Consistent marginals for the spin-(1, ½) XXZ chain with rhombic anisotropy

Each cell n ∈ ℤ has spins aₙ and bₙ of lengths 1 and ½ (ħ = 1), and

H = Σₙ [aˣₙbˣₙ + aʸₙbʸₙ + bˣₙaˣₙ₊₁ + bʸₙaʸₙ₊₁ + 2 (aᶻₙbᶻₙ + bᶻₙaᶻₙ₊₁) − [(aˣₙ)² − (aʸₙ)²]].

Bound the ground-state energy per cell, e, by requiring a cluster's density matrix to look translation invariant.

Gaps and percentages come from the printed, rounded numbers, unless stated otherwise.

On the consecutive sites a₁, b₁, a₂, b₂, a₃, b₃ (written a₁…b₃), sharing each term equally among its copies gives

K = (1/3) (aˣ₁bˣ₁ + aʸ₁bʸ₁ + aˣ₂bˣ₂ + aʸ₂bʸ₂ + aˣ₃bˣ₃ + aʸ₃bʸ₃) + (1/2) (bˣ₁aˣ₂ + bʸ₁aʸ₂ + bˣ₂aˣ₃ + bʸ₂aʸ₃) + (2/3) (aᶻ₁bᶻ₁ + aᶻ₂bᶻ₂ + aᶻ₃bᶻ₃) + bᶻ₁aᶻ₂ + bᶻ₂aᶻ₃ − (1/3) [(aˣ₁)² − (aʸ₁)² + (aˣ₂)² − (aʸ₂)² + (aˣ₃)² − (aʸ₃)²],

whose translates add up to H. The sectors of K begin at −2.5892 for even parity of the number of steps down from all spins up and −2.5892 for odd. So e ≥ −2.5892 (bounds are verified and rounded outwards). Averaged over translations, the true state has the same reduced density matrix (marginal) on a₁…b₂ and a₂…b₃, and minimizing ⟨K⟩ under that condition raises the bound to −2.5082. To see what matters, each row below requires one more operator to have the same mean on all its copies in the cluster. Each was picked for its gain and simplicity, from up to 13 tried at that step. Any last rows that gained almost nothing are left out.

operator | copies' means in the previous optimal density matrix | e ≥ | part of the full gain so far | lost if only this row is dropped (from unrounded values)
(aˣₙ)² − (aʸₙ)² | 0.74, 0.38, 0.31 | −2.5447 | 55% | 11%
aˣₙbˣₙ + aʸₙbʸₙ | −0.28, −0.21, −0.40 | −2.5294 | 74% | 3%
aᶻₙbᶻₙ | −0.380, −0.347, −0.396 | −2.5130 | 94% | 10%
(aᶻₙ)² | 0.935, 0.916, 0.917 | −2.5116 | 96% | 2%
bˣₙaˣₙ₊₁ | −0.190, −0.187 | −2.5115 | 96% | 0.5%
bᶻₙaᶻₙ₊₁ | −0.370, −0.373 | −2.5111 | 96% | 0.5%

The multipliers of these conditions add terms that cancel between translates. Rounded, they give the certificate

K′ = 0.3 (aˣ₁bˣ₁ + aʸ₁bʸ₁) + 0.5 (aˣ₂bˣ₂ + aʸ₂bʸ₂) + 0.2 (aˣ₃bˣ₃ + aʸ₃bʸ₃) + 0.5 (bˣ₁aˣ₂ + bʸ₁aʸ₂) + 0.5 (bˣ₂aˣ₃ + bʸ₂aʸ₃) + 0.4 aᶻ₁bᶻ₁ + 1.5 aᶻ₂bᶻ₂ + 0.1 aᶻ₃bᶻ₃ + 1.3 bᶻ₁aᶻ₂ + 0.7 bᶻ₂aᶻ₃ − 0.1 [(aˣ₁)² − (aʸ₁)²] − 0.7 [(aˣ₂)² − (aʸ₂)²] − 0.2 [(aˣ₃)² − (aʸ₃)²] + 0.4 (aᶻ₂)² − 0.4 (aᶻ₃)² − 0.2 bˣ₁aˣ₂ + 0.2 bˣ₂aˣ₃.

The sectors of K′ begin at −2.5131 for even parity and −2.5131 for odd. So e ≥ −2.5131. The last row's −2.5111 uses the multipliers before rounding, and the full −2.5082 uses all the conditions, in separate certificates.

Matrix-product states of bond dimension χ give e ≤ −2.468 (χ = 2) and −2.483 (χ = 4 to 32). The best product state found has −2.236, so the correlation energy is about 0.247. The table's three lower bounds impose no condition, equal means for the terms of H, and equal marginals. The gap from the third to −2.483 is given relative to the correlation energy.

best cluster tried of each length | states | no condition | terms of H | marginals | gap | time
a₁b₁a₂ | 18 | −2.601 | −2.601 | −2.601 | 48% | 0.02 s
a₁…b₂ | 36 | −2.771 | −2.600 | −2.600 | 47% | 0.04 s
b₁…b₃ | 72 | −2.593 | −2.536 | −2.536 | 21% | 0.06 s
a₁…b₃ | 216 | −2.5892 | −2.513 | −2.5082 | 10% | 0.3 s
b₁…b₄ | 432 | −2.585 | −2.5112 | −2.507 | 9.7% | 3 s

Hence −2.507 ≤ e ≤ −2.483. The lower bound comes from the marginals on b₁…b₄, by a separate certificate that is not printed. On b₁…b₄, operators outside H close 15% of the gap left at −2.5112.

uncertified mean | optimum on 6 spins | on 7 | trial state
aˣₙbˣₙ + aʸₙbʸₙ | −0.284 | −0.284 | −0.249
bˣₙaˣₙ₊₁ + bʸₙaʸₙ₊₁ | −0.285 | −0.284 | −0.249
aᶻₙbᶻₙ | −0.369 | −0.371 | −0.386
bᶻₙaᶻₙ₊₁ | −0.373 | −0.371 | −0.386
(aˣₙ)² − (aʸₙ)² | 0.456 | 0.456 | 0.441
(aᶻₙ)² | 0.920 | 0.921 | 0.934
bˣₙaˣₙ₊₁ | −0.184 | −0.183 | −0.158

The optimum has entropy 1.04 bits on a₁…b₃ but 1.44 on a₁…b₂, a drop that no translation-invariant state can have. On b₁…b₄ the drop is 1.2 bits.

With coefficient g on O = (aˣₙ)² − (aʸₙ)², equal marginals within a₁…b₃ and freshly optimized trial states with χ ≤ 16 give:

g | e ≥ | e ≤ | product state | gap | ⟨O⟩ at the optimum | in the trial state
−0.25 | −2.2663 | −2.2621 | −2.0156 | 1.7% | 0.156 | 0.128
−0.5 | −2.322 | −2.309 | −2.062 | 5.3% | 0.280 | 0.247
−1 | −2.5082 | −2.483 | −2.236 | 10% | 0.456 | 0.441
−1.5 | −2.770 | −2.740 | −2.500 | 13% | 0.581 | 0.578
−2 | −3.084 | −3.054 | −2.828 | 13% | 0.671 | 0.674